Order of two Bloch levels at M in a square lattice with plane group p4

A particle in the infinite continuum has H = −∇² + V, with

V = 0.6 C₁ + 0.2 C₂
C₁ = cos x cos y
C₂ = cos(2x − y) + cos(x + 2y)

Lengths are in units of a/2π and energies of (2πħ/a)²/2m, for a square of side a. Reciprocal vectors G = (h, j) have integer entries, and |G|² = h² + j².

At Bloch vector k = (1/2, 1/2), sector A is even under (x, y) → (−y, x). Sector B is odd under (−y, x). Bound their lowest levels, E_A and E_B, and Δ = E_B − E_A.

Bounds are rounded outwards (lower ones down, upper ones up). Percentages, and bounds on Δ for this V, come from the printed numbers.

Term by term V ≥ −(0.6×1 + 0.2×2) = −1, and subdividing the cell proves V ≥ v = −0.669.

Sector A has symmetrized waves of kinetic energy 0.5, 2.5, 2.5, …, of which nine are needed.

function | kinetic energy t | mean square
f₁ = cos(x/2) cos(y/2) | 0.5 | 1/4
f₂ = cos(3x/2 + y/2) + cos(x/2 − 3y/2) | 2.5 | 1
f₃ = cos(3x/2 − y/2) + cos(x/2 + 3y/2) | 2.5 | 1
f₄ = cos(3x/2) cos(3y/2) | 4.5 | 1/4
f₅ = cos(5x/2 + y/2) + cos(x/2 − 5y/2) | 6.5 | 1
f₆ = cos(5x/2 − y/2) + cos(x/2 + 5y/2) | 6.5 | 1
f₇ = cos(5x/2 + 3y/2) + cos(3x/2 − 5y/2) | 8.5 | 1
f₈ = cos(5x/2 − 3y/2) + cos(3x/2 + 5y/2) | 8.5 | 1
f₉ = cos(7x/2 − 3y/2) + cos(3x/2 + 7y/2) | 14.5 | 1

C₁f₁ = (1/4) f₁ + (1/8) f₂ + (1/8) f₃ + (1/4) f₄
C₂f₁ = (1/4) f₃ + (1/2) f₄ + (1/4) f₆ + (1/4) f₈
Vf₁ = 0.15 f₁ + 0.075 f₂ + 0.125 f₃ + 0.25 f₄ + 0.05 f₆ + 0.05 f₈
C₁f₃ = (1/2) f₁ + (1/4) f₂ + (1/4) f₅ + (1/4) f₈
C₂f₃ = f₁ + (1/2) f₅ + (1/2) f₇ + (1/2) f₉
Vf₃ = 0.5 f₁ + 0.15 f₂ + 0.25 f₅ + 0.1 f₇ + 0.15 f₈ + 0.1 f₉

So f₁ has energy θ = 0.5 + 0.15 = 0.65, and squared couplings (after normalization) w₂ = 0.075²×4 = 0.0225, w₃ = 0.125²×4 = 0.0625, w₄ = 0.25² = 0.0625, w₆ = 0.05²×4 = 0.01 and w₈ = 0.05²×4 = 0.01. Orthogonal to f₁ and f₃, H ≥ t + v ≥ 2.5 − 0.669 = 1.831. So E = 0.5814 is a lower bound if the Schur complement of H − E on f₁ and f₃ is nonnegative. Each other function lowers that by at most the product of its couplings over t + v − E, which leaves 1/4 × [[a, b], [b, c]], with
a = 0.0686 − 0.0225/1.2496 − 0.0625/3.2496 − 0.01/5.2496 − 0.01/7.2496 ≥ 0.02807
c = 7.6744 − 0.09/1.2496 − 0.25/5.2496 − 0.13/7.2496 − 0.04/13.2496 ≥ 7.5338
|b| = |0.5 − 0.045/1.2496 − 0.03/7.2496| ≤ 0.45986
As a > 0 and ac ≥ b², E_A ≥ 0.5814. From above, f₁ + u f₃ has energy (0.65 + u + 10 u²)/(1 + 4 u²), and u = −0.066 gives E_A ≤ 0.6169.

Sector B starts at t = 0.5, 2.5, 2.5, …, of which nine are needed.

function | t | mean square
g₁ = sin(x/2) sin(y/2) | 0.5 | 1/4
g₂ = cos(3x/2 + y/2) − cos(x/2 − 3y/2) | 2.5 | 1
g₃ = cos(3x/2 − y/2) − cos(x/2 + 3y/2) | 2.5 | 1
g₄ = sin(3x/2) sin(3y/2) | 4.5 | 1/4
g₅ = cos(5x/2 − y/2) − cos(x/2 + 5y/2) | 6.5 | 1
g₆ = cos(5x/2 + 3y/2) − cos(3x/2 − 5y/2) | 8.5 | 1
g₇ = cos(5x/2 − 3y/2) − cos(3x/2 + 5y/2) | 8.5 | 1
g₈ = cos(7x/2 − y/2) − cos(x/2 + 7y/2) | 12.5 | 1
g₉ = sin(5x/2) sin(5y/2) | 12.5 | 1/4

C₁g₁ = (1/4) g₁ + (1/8) g₂ − (1/8) g₃ + (1/4) g₄
C₂g₁ = (1/4) g₃ − (1/2) g₄ − (1/4) g₅ + (1/4) g₇
Vg₁ = 0.15 g₁ + 0.075 g₂ − 0.025 g₃ + 0.05 g₄ − 0.05 g₅ + 0.05 g₇
C₁g₂ = (1/2) g₁ − (1/4) g₃ + (1/4) g₅ + (1/4) g₆
C₂g₂ = −g₂ + (1/2) g₈ − g₉
Vg₂ = 0.3 g₁ − 0.2 g₂ − 0.15 g₃ + 0.15 g₅ + 0.15 g₆ + 0.1 g₈ − 0.2 g₉

Here θ = 0.5 + 0.15 = 0.65, and w₂ = 0.075²×4 = 0.0225, w₃ = 0.025²×4 = 0.0025, w₄ = 0.05² = 0.0025, w₅ = 0.05²×4 = 0.01 and w₇ = 0.05²×4 = 0.01. Keeping g₁ and g₂, with E = 0.6307 below 2.5 − 0.669:
a = 0.0193 − 0.0025/1.2003 − 0.0025/3.2003 − 0.01/5.2003 − 0.01/7.2003 ≥ 0.01312
c = 6.6772 − 0.09/1.2003 − 0.09/5.2003 − 0.09/7.2003 − 0.08/11.2003 ≥ 6.56526
|b| = |0.3 − 0.015/1.2003 + 0.03/5.2003| ≤ 0.29328
As a > 0 and ac ≥ b², E_B ≥ 0.6307. From above, g₁ + u g₂ has energy (0.65 + 0.6 u + 9.2 u²)/(1 + 4 u²), and u = −0.045 gives E_B ≤ 0.6365.

So far 0.0138 ≤ Δ ≤ 0.0551, which already puts A lower. Now let P project on a sector's n functions of least kinetic energy, listed above or not. Ritz's upper bound ignores the rest. Schur's lower bound keeps the couplings to them, but lowers V to −0.669 among them. Aronszajn's lowers W = V + 0.669 ≥ 0 to WP(PWP)⁻¹PW, and also bounds the second level, which Temple's inequality needs.

sector | n | Ritz (upper) | Schur | Aronszajn | Temple | (upper − best lower)/splitting | time
A | 1 | 0.650 | 0.560 | 0.569 | 0.508 | 199% | 4 ms
A | 3 | 0.609 | 0.587 | 0.587 | 0.565 | 54% | 3 ms
A | 8 | 0.590770 | 0.590716 | 0.590717 | 0.590417 | 0.13% | 4 ms
A | 19 | 0.59072013 | 0.59072008 | 0.59072008 | 0.59071953 | 0.00012% | 4 ms
B | 1 | 0.650 | 0.625 | 0.625 | 0.609 | 61% | 3 ms
B | 3 | 0.6358 | 0.6310 | 0.6311 | 0.6192 | 12% | 3 ms
B | 8 | 0.631517 | 0.631497 | 0.631497 | 0.631371 | 0.049% | 2 ms
B | 19 | 0.63149824 | 0.63149815 | 0.63149815 | 0.63149702 | 0.00022% | 4 ms

Hence 0.04077802 ≤ Δ ≤ 0.04077816, and A is lower. Among all the levels at this k (uncertified), E_A is band 3 and E_B is band 4.

First-order perturbation theory gives Δ = 0, missing the splitting. Second order gives 0.65 − 0.085/2 − 0.0625/4 − 0.01/6 − 0.01/8 ≈ 0.58896 for A, which is provably too low, by about 4.3% of |Δ|. For B it gives 0.65 − 0.025/2 − 0.0025/4 − 0.01/6 − 0.01/8 ≈ 0.63396, which is provably too high, by about 6.0% of |Δ|.

By Hellmann–Feynman, ⟨C⟩ is a level's slope in that term's amplitude. The means in the converged states are uncertified.

term | mean in f₁ | in state A | in g₁ | in state B
C₁ | 1/4 | 0.13 | 1/4 | 0.19
C₂ | 0 | −0.21 | 0 | −0.01

Removing any one term leaves a proved |Δ| ≤ 0.000001.